He₄⁶⁺ as a chain with a short middle bond: a lower bound from the local energy of a Jastrow function, built term by term from a shortlist

Two electrons move around these fixed nuclei, with positions (x, y, z) in bohr:
  1: charge 2 at (0, 0, −1.08)
  2: charge 2 at (0, 0, −0.3)
  3: charge 2 at (0, 0, 0.3)
  4: charge 2 at (0, 0, 1.08)
E is the ground-state energy. In atomic units, without the constant repulsion between the nuclei, H = −∇²/2 + V, where ∇ acts on the coordinates of both electrons, u is the distance between them, and V is 1/u plus the sum over electrons and nuclei of −(charge)/(distance). Write Δ for ∇².
A variational calculation with many Gaussians gives −17.216, a little above E (computed). The task is to prove a lower bound without a basis set.

Terms that are alike share a coefficient, and are written as sums:
  Σ is over all the nuclei
  Σ_A is over nuclei 1 and 4
  Σ_B is over nuclei 2 and 3
  Σ_K is over the pair (2, 3), 0.60 apart
  Σ_L is over the pairs (1, 2) and (4, 3), 0.78 apart
Inside a sum, a is an electron's distance from the first nucleus and b from the second. So |∇a| = 1 and Δa = 2/a, and c = ∇a·∇b is the cosine of the angle between the directions to the two nuclei. Also r² = x² + y² + z². A term for one electron stands for its sum over both.
Terms for both electrons depend on u and, inside a sum, on the electrons' distances a₁ and a₂ from the nucleus, on Hylleraas's coordinates s = a₁ + a₂ and t = a₁ − a₂, and on the scalar product h of their positions measured from it. In those terms p = a₁a₂, and c is instead h/p, the cosine of the angle between the electrons. Then
  |∇s|² = 2, |∇t|² = 2, |∇u|² = 2, |∇h|² = (s² + t²)/2, ∇s·∇t = 0, ∇s·∇u = s(1 − c)/u, ∇s·∇h = sc, ∇t·∇u = t(1 + c)/u, ∇t·∇h = −tc, ∇u·∇h = −u, Δs = 2s/p, Δt = −2t/p, Δu = 4/u, Δh = 0.
They may also use v = z/√(0.3 + r²), with a subscript for the electron.

The local energy of φ = exp(−S) is
  W = Hφ/φ = V + ΔS/2 − |∇S|²/2.
For any state ψ, integration by parts gives ⟨ψ|H − W|ψ⟩ = ∫|∇ψ − ψ∇φ/φ|²/2 ≥ 0, so E ≥ inf W (Barta's inequality). Here S must be finite inside the region. It may have cusps, but no kink across a surface, which would add a delta function to W. W is concave in the coefficients of S, so optimizing them is a convex problem with one constraint for each configuration, and only a few constraints are active. Adding a multiple of f to S changes W at the rate Δf/2 − ∇S·∇f. It can raise the best bound by at most its coefficient times the sum of these rates, weighted by the active constraints' Lagrange multipliers. Limits are for ε → 0⁺. Where W diverges, the constraint is that its leading coefficient is not negative, and the rates are those of that coefficient. The rates use the printed coefficients. Multipliers and optimized values are only computed. The multipliers add up to 1, apart from those where W diverges, and negligible ones are left out. “Proved” means that W ≥ the bound was verified for all configurations by interval arithmetic on boxes, with 1/r as a coordinate far away, and with each pole bounded through its coefficient. In six dimensions that is costly, so only the last S is proved. To keep it affordable, the optimization holds the coefficient of each pole at a nucleus above 0.024, and that of 1/u above 0.15. The proved bound is rounded down, and the gaps and the final percentage come from the printed energies.

Start with S = α Σ_A(a) + β Σ_B(a), a product of orbitals on all the nuclei. W's poles at the nuclei must not be negative, so α ≥ 2 and β ≥ 2. But far away all the ∇a are parallel, so |∇S|² tends to at least 128, and the best bound is only −64. S needs each cusp only near its own nucleus.

The first new term comes from a scan of logarithms and reciprocals of sums over the nuclei, with constants sized from the charges and the variational calculation. Every candidate in turn is added, with all the coefficients roughly optimized, and one is picked by how much of the gap to the computed E it closes, with a penalty for its length. The other candidates shown are sampled afterwards, favouring those that gain, but leaving out any that beat it or nearly tie.

Round 1. About 40 candidates are tried for a term γf, including these:
  f = ln(Σ(1/(2 + a)²)), for which, with m for the sum, ∇m = Σ((−2/(2 + a)³)∇a), Δm = Σ(6/(2 + a)⁴ − 4/(a(2 + a)³)) and Δf = Δm/m − |∇m|²/m².
  f = ln(Σ(1/(1 + a²))), for which, with m for the sum, ∇m = Σ((−2a/(1 + a²)²)∇a), Δm = Σ(8a²/(1 + a²)³ − 6/(1 + a²)²) and Δf = Δm/m − |∇m|²/m².
  f = ln(0.5 Σ_A(exp(−2a)) + Σ_B(exp(−2a))).
With all the coefficients optimized again:
  f | best γ | bound
  ln(Σ(1/(2 + a)²)) | −5.7 | −19.3
  ln(Σ(1/(1 + a²))) | no gain (meaning under about 1% of what is left to gain)
  ln(0.5 Σ_A(exp(−2a)) + Σ_B(exp(−2a))) | −1.4 | −18.0
Keep ln(0.5 Σ_A(exp(−2a)) + Σ_B(exp(−2a))), so that S = α Σ_A(a) + β Σ_B(a) + γ ln(0.5 Σ_A(exp(−2a)) + Σ_B(exp(−2a))).
Refined further, the optimum has γ ≈ −1.42, β ≈ 0.102 and α ≈ 0.28, and before rounding gives inf W ≈ −18.05 (computed), which leaves a gap of 0.83 to the computed E.
At the optimum, the active constraints are:
  (1) electron 1 at (0.338, 0.001, −0.321), 0.34 from nucleus 2; electron 2 at (−0.346, 0, 0.331), 0.35 from nucleus 3; u ≈ 0.94: multiplier 0.73
  (2) electron 1 at (0.11, 0, −0.07), 0.25 from nucleus 2; electron 2 at (−0.02, 0, 1.35), 0.27 from nucleus 4; u ≈ 1.4: multiplier 0.27

Later terms often gain nothing until others are there, so a larger search, which is not shown, first makes a shortlist. From about 230 simple terms, sized in the same way, it adds many to S, picking each to reduce the mean square of W's shortfall below a goal near the computed E. It then drops the least useful of them until eight are left, and repeats the adding and dropping twice more.
The later rounds go back to the S of round 1, and only decide in what order to add these terms, and when to stop. Each optimizes roughly with every unused one, then fully with the three that look best, and keeps the best of those. Their pairs are tried too, and the best pair is kept instead if it does clearly better and none of the three gains much alone. Only then are the pairs shown, without near-ties. A few other terms are drawn at random for comparison. They are never kept, and are left out if they nearly tie with the best of the three, or beat it.

Round 2. The shortlist has eight candidates for a term δf, and these look best:
  f = ln(1 + u), Δf = 4/(u(1 + u)) − 2/(1 + u)².
  f = Σ_B(u²/(0.5 + s)³), Δf = Σ_B(12/(0.5 + s)³ − 12s(1 − c)/(0.5 + s)⁴ − 6su²/(p(0.5 + s)⁴) + 24u²/(0.5 + s)⁵).
  f = Σ_B(ln(2 + s + u)), Δf = Σ_B(4/(u(2 + s + u)) + 2s/(p(2 + s + u)) − 4/(2 + s + u)² − 2s(1 − c)/(u(2 + s + u)²)).
Others, for comparison:
  f = Σ_B(ln(0.5 + s)), Δf = Σ_B(2s/(p(0.5 + s)) − 2/(0.5 + s)²).
  f = Σ_A(h²/(2 + s)⁴), Δf = Σ_A((s² + t²)/(2 + s)⁴ − 8h²s/(p(2 + s)⁵) − 16hsc/(2 + s)⁵ + 40h²/(2 + s)⁶).
  f = ln(0.2 + r²), Δf = 6/(0.2 + r²) − 4r²/(0.2 + r²)².
  f = Σ(1/((0.2 + a₁²)(0.2 + a₂²))).
With all the coefficients optimized again:
  f | rates at (1), (2) | weighted sum | best δ | bound
  ln(1 + u) | −1.6, −1.0 | −1.4 | −0.29 | −17.84
  Σ_B(u²/(0.5 + s)³) | −2.4, −0.82 | −2.0 | −0.078 | −17.93
  Σ_B(ln(2 + s + u)) | −1.8, −1.0 | −1.6 | −0.33 | −17.81
  Σ_B(ln(0.5 + s)) | −0.93, −0.41 | −0.79 | −0.043 | −18.02
  Σ_A(h²/(2 + s)⁴) | 0.027, −0.028 | 0.012 | 5.9 | −17.99
  ln(0.2 + r²) | −1.2, 7.9 | 1.3 | 0.021 | −18.04
  Σ(1/((0.2 + a₁²)(0.2 + a₂²))) | 41, 3.9 | 31 | 0.0057 | −17.91
Keep Σ_B(ln(2 + s + u)), so that S = α Σ_A(a) + β Σ_B(a) + γ ln(0.5 Σ_A(exp(−2a)) + Σ_B(exp(−2a))) + δ Σ_B(ln(2 + s + u)).
Refined further, the optimum has δ ≈ −0.335, γ ≈ −1.41, β ≈ 0.238 and α ≈ 0.268, and before rounding gives inf W ≈ −17.81 (computed), which leaves a gap of 0.59.
At the optimum, the active constraints are:
  (1) electron 1 at (0.22, 0, −0.17), 0.26 from nucleus 2; electron 2 at (0.42, 0, 0.62), 0.53 from nucleus 3; u ≈ 0.81: multiplier 0.73
  (2) electron 1 at (0.1, 0, 1.31), 0.25 from nucleus 4; electron 2 at (0.29, 0, −0.14), 0.33 from nucleus 2; u ≈ 1.5: multiplier 0.27

Round 3. The shortlist has seven candidates for a term ηf, and these look best:
  f = Σ(t²/(1 + u)²), Δf = Σ(4/(1 + u)² − 4t²/(p(1 + u)²) − 8t²(2 + c)/(u(1 + u)³) + 12t²/(1 + u)⁴).
  f = Σ_L(1/(a + b)), Δf = Σ_L(−2/(a(a + b)²) − 2/(b(a + b)²) + 4(1 + c)/(a + b)³).
  f = Σ_B(u²/(0.5 + s)³).
Others, for comparison:
  f = ln(1.5 Σ_A(exp(−1.5a)) + Σ_B(exp(−1.5a))).
  f = Σ(h/(2 + s)), Δf = Σ(−2hs/(p(2 + s)²) − 2sc/(2 + s)² + 4h/(2 + s)³).
  f = Σ_L(ln(0.2 + (a − b)²)), Δf = Σ_L(4(a − b)/(a(0.2 + (a − b)²)) − 4(a − b)/(b(0.2 + (a − b)²)) + 4(1 − c)/(0.2 + (a − b)²) + 8(a − b)²(c − 1)/(0.2 + (a − b)²)²).
  f = Σ_K(1/(0.05 + ab)), Δf = Σ_K(−2a/(b(0.05 + ab)²) − 2b/(a(0.05 + ab)²) − 2c/(0.05 + ab)² + 2a²/(0.05 + ab)³ + 2b²/(0.05 + ab)³ + 4abc/(0.05 + ab)³).
With all the coefficients optimized again:
  f | rates at (1), (2) | weighted sum | best η | bound
  Σ(t²/(1 + u)²) | −2.3, −1.4 | −2.1 | −0.065 | −17.70
  Σ_L(1/(a + b)) | 2.2, 4.8 | 2.9 | 0.039 | −17.72
  Σ_B(u²/(0.5 + s)³) | 1.5, 0.14 | 1.1 | 0.15 | −17.69
  ln(1.5 Σ_A(exp(−1.5a)) + Σ_B(exp(−1.5a))) | −0.28, 0.27 | −0.13 | −0.11 | −17.81
  Σ(h/(2 + s)) | −1.6, 0.55 | −1.0 | −0.053 | −17.78
  Σ_L(ln(0.2 + (a − b)²)) | 4.5, −8.7 | 0.94 | no gain
  Σ_K(1/(0.05 + ab)) | 27, 24 | 26 | no gain
Keep Σ_B(u²/(0.5 + s)³), so that S = α Σ_A(a) + β Σ_B(a) + γ ln(0.5 Σ_A(exp(−2a)) + Σ_B(exp(−2a))) + δ Σ_B(ln(2 + s + u)) + η Σ_B(u²/(0.5 + s)³).
Refined further, the optimum has η ≈ 0.146, δ ≈ −0.485, γ ≈ −1.45, β ≈ 0.287 and α ≈ 0.231, and before rounding gives inf W ≈ −17.69 (computed), which leaves a gap of 0.47.
At the optimum, the active constraints are:
  (1) electron 1 at (0.3, 0, −0.18), 0.32 from nucleus 2; electron 2 at (0.42, 0, 0.8), 0.50 from nucleus 4; u ≈ 0.99: multiplier 0.6
  (2) electron 1 at (0.15, 0, −0.07), 0.27 from nucleus 2; electron 2 at (−0.22, 0, 0.63), 0.40 from nucleus 3; u ≈ 0.79: multiplier 0.22
  (3) electron 1 at (0.16, 0, 1.35), 0.31 from nucleus 4; electron 2 at (0.37, 0, −0.18), 0.39 from nucleus 2; u ≈ 1.5: multiplier 0.16
  (4) electron 1 at (0, 0, 1.31), 0.23 from nucleus 4; electron 2 at (0.9/ε, 0, 0.5/ε), far away: multiplier 0.02
  (5) electron 1 at (ε, 0, 0.3), on nucleus 3; electron 2 at (0.31, 0, 0.22), 0.32 from nucleus 3; u ≈ 0.32: εW → β − 1.39γ + 0.379δ − 0.68η − 2 (to three digits), multiplier 0.55

Round 4. The shortlist has six candidates for a term ζf, and these look best:
  f = (v₁ − v₂)².
  f = Σ(t²/(2 + s + u)²), Δf = Σ(4/(2 + s + u)² − 4t²/(p(2 + s + u)²) − 8t²(2 + c)/(u(2 + s + u)³) − 4st²/(p(2 + s + u)³) + 12st²(1 − c)/(u(2 + s + u)⁴) + 24t²/(2 + s + u)⁴).
  f = Σ(t²/(1 + u)²).
Others, for comparison:
  f = u, Δf = 4/u.
  f = Σ_L(b/(1 + a)), Δf = Σ_L(2/(b(1 + a)) − 2b/(a(1 + a)²) − 2c/(1 + a)² + 2b/(1 + a)³).
  f = Σ_A(ln(1 + s)), Δf = Σ_A(2s/(p(1 + s)) − 2/(1 + s)²).
With all the coefficients optimized again:
  f | rates at (1), (2), (3), (4), (5) | weighted sum | best ζ | bound
  (v₁ − v₂)² | −1.4, −0.48, −1.8, −0.84, 0 | −1.3 | no gain
  Σ(t²/(2 + s + u)²) | −0.062, −0.16, −0.032, 0, −0.10 | −0.13 | −0.23 | −17.67
  Σ(t²/(1 + u)²) | −1.6, −1.7, −0.61, 0, −0.37 | −1.6 | −0.065 | −17.62
  u | 0.73, 0.23, −2.3, −2.0, 0 | 0.081 | no gain
  Σ_L(b/(1 + a)) | −0.65, 1.9, −2.4, −3.3, 0.56 | −0.11 | no gain
  Σ_A(ln(1 + s)) | −0.071, 1.0, −0.97, 0, 0 | 0.022 | no gain
Keep Σ(t²/(1 + u)²), so that S = α Σ_A(a) + β Σ_B(a) + γ ln(0.5 Σ_A(exp(−2a)) + Σ_B(exp(−2a))) + δ Σ_B(ln(2 + s + u)) + η Σ_B(u²/(0.5 + s)³) + ζ Σ(t²/(1 + u)²).
Refined further, the optimum has ζ ≈ −0.0638, η ≈ 0.115, δ ≈ −0.523, γ ≈ −1.44, β ≈ 0.293 and α ≈ 0.224, and before rounding gives inf W ≈ −17.62 (computed), which leaves a gap of 0.40.
At the optimum, the active constraints are:
  (1) electron 1 at (0.22, 0, −0.09), 0.30 from nucleus 2; electron 2 at (−0.29, 0, 0.45), 0.33 from nucleus 3; u ≈ 0.74: multiplier 0.445
  (2) electron 1 at (0.35, 0, −0.19), 0.37 from nucleus 2; electron 2 at (0.43, 0, 0.75), 0.54 from nucleus 4; u ≈ 0.94: multiplier 0.32
  (3) electron 1 at (0, 0, 1.35), 0.27 from nucleus 4; electron 2 at (0, 0, −1.35), 0.27 from nucleus 1; u ≈ 2.7: multiplier 0.14
  (4) electron 1 at (0.23, 0, 0.18), 0.26 from nucleus 3; electron 2 at (0.23, 0, −0.18), 0.26 from nucleus 2; u ≈ 0.36: multiplier 0.09
  (5) electron 1 at (0, 0, 1.28), 0.20 from nucleus 4; electron 2 at (0.1/ε, 0, 1/ε), far away: multiplier 0.005

Round 5. The shortlist has five candidates for a term κf, and these look best:
  f = Σ(t²/(2 + s + u)²).
  f = z²/(0.5 + r²)², Δf = 2/(0.5 + r²)² − 28z²/(0.5 + r²)³ + 24r²z²/(0.5 + r²)⁴.
  f = Σ_L(1/(a + b)).
Others, for comparison:
  f = ln(2 Σ_A(exp(−1.5a)) + Σ_B(exp(−1.5a))).
  f = Σ_B(a²/(0.5 + a)), Δf = Σ_B(6/(0.5 + a) − 6a/(0.5 + a)² + 2a²/(0.5 + a)³).
  f = Σ(u/(2 + s)), Δf = Σ(4/(u(2 + s)) − 2s(1 − c)/(u(2 + s)²) − 2su/(p(2 + s)²) + 4u/(2 + s)³).
With all the coefficients optimized again:
  f | rates at (1), (2), (3), (4), (5) | weighted sum | best κ | bound
  Σ(t²/(2 + s + u)²) | 0.19, 0.035, 0.18, 0.30, 0 | 0.15 | 1.2 | −17.53
  z²/(0.5 + r²)² | 0.71, 0.98, 1.1, 3.0, 0.58 | 1.1 | 0.016 | −17.61
  Σ_L(1/(a + b)) | 0.58, 3.5, 7.4, 1.2, 4.2 | 2.5 | 0.027 | −17.57
  ln(2 Σ_A(exp(−1.5a)) + Σ_B(exp(−1.5a))) | −1.1, 1.0, 1.6, −1.6, 5.5 | −0.062 | no gain
  Σ_B(a²/(0.5 + a)) | 3.53, −0.539, −10.4, 5.45, −13.4 | 0.37 | 0.044 | −17.61
  Σ(u/(2 + s)) | −1.3, 0.98, −3.6, 6.9, 0 | −0.15 | no gain
Keep Σ(t²/(2 + s + u)²), so that S = α Σ_A(a) + β Σ_B(a) + γ ln(0.5 Σ_A(exp(−2a)) + Σ_B(exp(−2a))) + δ Σ_B(ln(2 + s + u)) + η Σ_B(u²/(0.5 + s)³) + ζ Σ(t²/(1 + u)²) + κ Σ(t²/(2 + s + u)²).
Refined further, the optimum has κ ≈ 1.16, ζ ≈ −0.224, η ≈ 0.0785, δ ≈ −0.512, γ ≈ −1.47, β ≈ 0.264 and α ≈ 0.226, and before rounding gives inf W ≈ −17.53 (computed), which leaves a gap of 0.31.
At the optimum, the active constraints with the largest multipliers are:
  (1) electron 1 at (0.2, 0, −0.12), 0.27 from nucleus 2; electron 2 at (−0.37, 0, 0.74), 0.50 from nucleus 4; u ≈ 1.0: multiplier 0.531
  (2) electron 1 at (0.1, 0, 1.3), 0.24 from nucleus 4; electron 2 at (0.4, 0, −0.51), 0.45 from nucleus 2; u ≈ 1.8: multiplier 0.23
  (3) electron 1 at (0.33, 0, 0), 0.45 from nuclei 2 and 3; electron 2 at (0.15, 0.29, 0), 0.44 from nuclei 2 and 3; u ≈ 0.34: multiplier 0.08
  (4) electron 1 at (0.38, 0.16, 0.71), 0.55 from nucleus 4; electron 2 at (0.41, 0, −0.7), 0.56 from nucleus 1; u ≈ 1.4: multiplier 0.06

Round 6. The shortlist has four candidates for a term νf, and these look best:
  f = (v₁ − v₂)².
  f = z²/(0.5 + r²)².
  f = Σ_L(1/(a + b)).
Others, for comparison:
  f = Σ_A(ln(1 + s)).
  f = Σ(u³/(1 + s)³), Δf = Σ(24u/(1 + s)³ − 18su(1 − c)/(1 + s)⁴ − 6su³/(p(1 + s)⁴) + 24u³/(1 + s)⁵).
With all the coefficients optimized again:
  f | best ν | bound
  (v₁ − v₂)² | −0.010 | −17.52
  z²/(0.5 + r²)² | 0.013 | −17.52
  Σ_L(1/(a + b)) | 0.023 | −17.49
  Σ_A(ln(1 + s)) | no gain
  Σ(u³/(1 + s)³) | −0.014 | −17.52
Keep Σ_L(1/(a + b)), so that S = α Σ_A(a) + β Σ_B(a) + γ ln(0.5 Σ_A(exp(−2a)) + Σ_B(exp(−2a))) + δ Σ_B(ln(2 + s + u)) + η Σ_B(u²/(0.5 + s)³) + ζ Σ(t²/(1 + u)²) + κ Σ(t²/(2 + s + u)²) + ν Σ_L(1/(a + b)).
Refined further, the optimum has ν ≈ 0.023, κ ≈ 0.919, ζ ≈ −0.199, η ≈ 0.0624, δ ≈ −0.474, γ ≈ −1.48, β ≈ 0.254 and α ≈ 0.238, and before rounding gives inf W ≈ −17.492 (computed), which leaves a gap of 0.28.
At the optimum, the active constraints with the largest multipliers, apart from those where W diverges, are:
  (1) electron 1 at (0.15, 0, 1.46), 0.41 from nucleus 4; electron 2 at (0.42, 0, −0.39), 0.43 from nucleus 2; u ≈ 1.9: multiplier 0.25
  (2) electron 1 at (0.24, 0, −0.14), 0.29 from nucleus 2; electron 2 at (−0.28, 0, 0.72), 0.46 from nucleus 4; u ≈ 1.0: multiplier 0.23
  (3) electron 1 at (−0.09, 0.19, 0.11), 0.28 from nucleus 3; electron 2 at (0.21, 0, −0.11), 0.28 from nucleus 2; u ≈ 0.42: multiplier 0.2
  (4) electron 1 at (0.25, 0.34, −0.65), 0.55 from nucleus 2; electron 2 at (0.43, 0, 0.65), 0.55 from nucleus 3; u ≈ 1.4: multiplier 0.18

Round 7. The shortlist has three candidates for a term τf:
  f = ln(1 + u).
  f = (v₁ − v₂)².
  f = z²/(0.5 + r²)².
Others, for comparison:
  f = Σ(u²/(1 + s)), Δf = Σ(12/(1 + s) − 4s(1 − c)/(1 + s)² − 2su²/(p(1 + s)²) + 4u²/(1 + s)³).
  f = Σ_L(ln(a² + b²)), Δf = Σ_L(12/(a² + b²) − 4a²/(a² + b²)² − 4b²/(a² + b²)² − 8abc/(a² + b²)²).
With all the coefficients optimized again:
  f | best τ | bound
  ln(1 + u) | −0.24 | −17.469
  (v₁ − v₂)² | −0.0093 | −17.480
  z²/(0.5 + r²)² | no gain
  Σ(u²/(1 + s)) | no gain
  Σ_L(ln(a² + b²)) | no gain
Some pairs, as τf + ξg:
  f | g | best τ, ξ | bound
  ln(1 + u) | z²/(0.5 + r²)² | −0.22, 0.016 | −17.458
  (v₁ − v₂)² | z²/(0.5 + r²)² | −0.034, 0.048 | −17.410
  ln(1 + u) | (v₁ − v₂)² | −0.27, −0.0094 | −17.464
Keep (v₁ − v₂)² and z²/(0.5 + r²)², so that S = α Σ_A(a) + β Σ_B(a) + γ ln(0.5 Σ_A(exp(−2a)) + Σ_B(exp(−2a))) + δ Σ_B(ln(2 + s + u)) + η Σ_B(u²/(0.5 + s)³) + ζ Σ(t²/(1 + u)²) + κ Σ(t²/(2 + s + u)²) + ν Σ_L(1/(a + b)) + τ(v₁ − v₂)² + ξz²/(0.5 + r²)².
Refined further, the optimum has ξ ≈ 0.0481, τ ≈ −0.0339, ν ≈ 0.0145, κ ≈ 0.973, ζ ≈ −0.204, η ≈ 0.0456, δ ≈ −0.441, γ ≈ −1.45, β ≈ 0.258 and α ≈ 0.246, and before rounding gives inf W ≈ −17.41 (computed), which leaves a gap of 0.19.
The search went on, but no later round gained much, so the rest of the shortlist is left unused.

With the coefficients rounded one at a time, optimizing the rest again, and with room left for the interval arithmetic,
  S = 0.248 Σ_A(a) + 0.252 Σ_B(a) − 1.45 ln(0.5 Σ_A(exp(−2a)) + Σ_B(exp(−2a))) − 0.43 Σ_B(ln(2 + s + u)) + 0.04 Σ_B(u²/(0.5 + s)³) − 0.208 Σ(t²/(1 + u)²) + Σ(t²/(2 + s + u)²) + 0.015 Σ_L(1/(a + b)) − 0.034(v₁ − v₂)² + 0.048z²/(0.5 + r²)²
is proved to give E ≥ −17.44. Without the electrons' repulsion the energy would be −18.716 (computed), so the bound recovers about 85% of what the repulsion adds.